Pairing of 12 active spin-½ fermions in an evenly spaced ladder of 4-fold levels: quasi-spin bounds

The model keeps six levels at ε = 0, 1, 2, 3, 4, 5 (in model units), with room for Ω = 2, 2, 2, 2, 2, 2 time-reversed pairs. All 12 spin-½ fermions are paired (seniority 0). With p_j pairs in level j, and S₊ = Σ S_j₊ creating a pair in any state,
H = 2 p₂ + 4 p₃ + 6 p₄ + 8 p₅ + 10 p₆ − G S₊S₋, G = 0.2.
Bound the lowest energy E in this sector.

Bounds are rounded outwards (lower ones down, upper ones up), and the terms that go into them to the safe side. Gaps come from the printed numbers, unless stated otherwise.

The levels are quasi-spins 1, 1, 1, 1, 1, 1, with S_j₊S_j₋ = p_j(Ω_j − p_j + 1). The Fermi sea p = (2, 2, 2, 0, 0, 0) gives E ≤ 12 − 0.2·(2·1 + 2·1 + 2·1) = 10.8. The total quasi-spin is ≤ 6, so its Casimir gives S₊S₋ ≤ 6·7 = 42 and E ≥ 12 − 0.2·42 = 3.6. The state φ that attains 42 fills each level to 1/2, and has energy (1/2)·60 − 8.4 ≤ 21.600.

Schur complement. The state φ draws 6 of 12 places without replacement, so its energy variance is (6·6/11)·[440/12 − (60/12)²] ≤ 38.1819. Orthogonal to φ the quasi-spin is ≤ 5, so S₊S₋ ≤ 5·6 and H ≥ 12 − 0.2·30 = 6. The lower root of (21.6 − E)(6 − E) = 38.1819 gives E ≥ 3.849.

Pair vibrations (RPA). Close the lowest three levels, with six pairs and energy 12. Let b = S_j₋/√Ω_j above and S_j₊/√Ω_j below. Then b†b is at most the number of excitations and [b, b†] ≤ 1, so Bogoliubov's sum of squares for true bosons, if stable, still bounds H from below. Give the bosons the coupling 0.16, and bound the other 0.04 of G by the Casimir. The modes solve
2/z + 2/(z − 2) + 2/(z − 4) + 2/(6 − z) + 2/(8 − z) + 2/(10 − z) = 1/0.16.
At z = 4.8352 the left side is at most 0.41364 + 0.70542 + 2.39464 + 1.71704 + 0.63196 + 0.38724 < 1/0.16, so this chemical potential is stable, and the roots below that are ≤ 0.2803, 2.3662 and 4.8352. Their shifts from the closed levels give the zero-point energy, so E ≥ 12 − (0.2803 − 0) − (2.3662 − 2) − (4.8352 − 4) − 0.04·42 ≥ 8.838.

Two-level pieces. Write H as a sum of five pieces, each with one step of the spectrum and a share of G, so that E is at least the sum of their minima. With q pairs above level k, a piece is tridiagonal in q, for two quasi-spins that Perron–Frobenius makes maximal.
k | piece | quasi-spins | q | lowest ≥
1 | 2 q − 0.002 S₊S₋ | 1, 5 | 4 to 6 | 7.9398
2 | 2 q − 0.042 S₊S₋ | 2, 4 | 2 to 6 | 3.1719
3 | 2 q − 0.112 S₊S₋ | 3, 3 | 0 to 6 | −1.1967
4 | 2 q − 0.042 S₊S₋ | 4, 2 | 0 to 4 | −0.8281
5 | 2 q − 0.002 S₊S₋ | 5, 1 | 0 to 2 | −0.0602
Piece 1 has diagonal (7.94, 9.936, 11.94) and off-diagonal −0.002·(√60, √60). Shifted by −7.9398, its pivots are 0.000200, 0.796, 4.0 > 0.
Piece 2 has diagonal (3.244, 4.992, 6.908, 8.992, 11.244) and off-diagonal −0.042·(√72, √120, √120, √72). Shifted by −3.1719, its pivots are 0.0721, 0.0585, 0.121, 4.06, 8.0 > 0.
Piece 5 has diagonal (−0.06, 1.936, 3.94) and off-diagonal −0.002·(√60, √60). Shifted by 0.0602, its pivots are 0.000200, 0.796, 4.0 > 0.
Summing all five, E ≥ 9.026.

Barta. No off-diagonal element of H is positive, so E is at least the least local energy Hψ/ψ of any ψ > 0. With the amplitude Π x_j^p_j on each placement of the 6 pairs, Hψ/ψ = Σ 2ε_j p_j − G[6 + (Σ p_j/x_j)(Σ (Ω_j − p_j) x_j)]. For x = 1, 0.96, 0.71, 0.22, 0.16, 0.15, the five lowest of the 141 fillings p and the highest are
(2, 2, 2, 0, 0, 0): 12 − 0.2·(6 + 6.9003·1.06) ≥ 9.337
(2, 2, 0, 2, 0, 0): 16 − 0.2·(6 + 13.1743·2.04) ≥ 9.424
(0, 0, 0, 2, 2, 2): 48 − 0.2·(6 + 34.9243·5.34) ≥ 9.500
(2, 0, 0, 2, 2, 0): 28 − 0.2·(6 + 23.591·3.64) ≥ 9.625
(2, 2, 1, 1, 0, 0): 14 − 0.2·(6 + 10.0373·1.55) ≥ 9.688
(0, 2, 2, 0, 0, 2): 32 − 0.2·(6 + 18.2336·2.76) ≥ 20.735
So E ≥ 9.337.

The projected BCS state (S₁₊ + 0.68 S₂₊ + 0.38 S₃₊ + 0.07 S₄₊ + 0.039 S₅₊ + 0.026 S₆₊)⁶|0⟩/6! has a squared norm of about 0.00578, the t⁶ coefficient of (1 + t)² (1 + 0.4624 t)² (1 + 0.1444 t)² (1 + 0.0049 t)² (1 + 0.001521 t)² (1 + 0.000676 t)². It has ⟨p⟩ ≈ 1.98, 1.95, 1.84, 0.163, 0.0518, 0.0232 and, from unrounded values, Σ 2ε_j⟨p_j⟩ ≤ 12.87236 and ⟨S₊S₋⟩ ≥ 12.95089, so E ≤ 12.87236 − 0.2·12.95089 ≤ 10.2822. Barta's least and greatest local energies Hψ/ψ for a converged ψ > 0 (141 components, 30 ms) give 10.2614 ≤ E ≤ 10.2615, with ⟨p⟩ ≈ 1.97, 1.95, 1.82, 0.177, 0.0532, 0.0252. That upper bound is a gain of 0.5385 on the sea, of which this projected state misses 3.8%.

The column G = 0.2 gives the gap from each lower bound above to 10.2615, as a share of that gain. The other two use their own gains, and retuned, unrounded bounds.
method | G = 0.05 | G = 0.2 | G = 0.8 | time
Casimir | 8524% | 1237% | 96% | <1 ms
Schur | 15093% | 1191% | 53% | <1 ms
bosons | 3.8% | 264% | 61% | 0.2 s
two-level pieces | 192% | 229% | 14% | 70 ms
Barta | 333% | 172% | 11% | 40 ms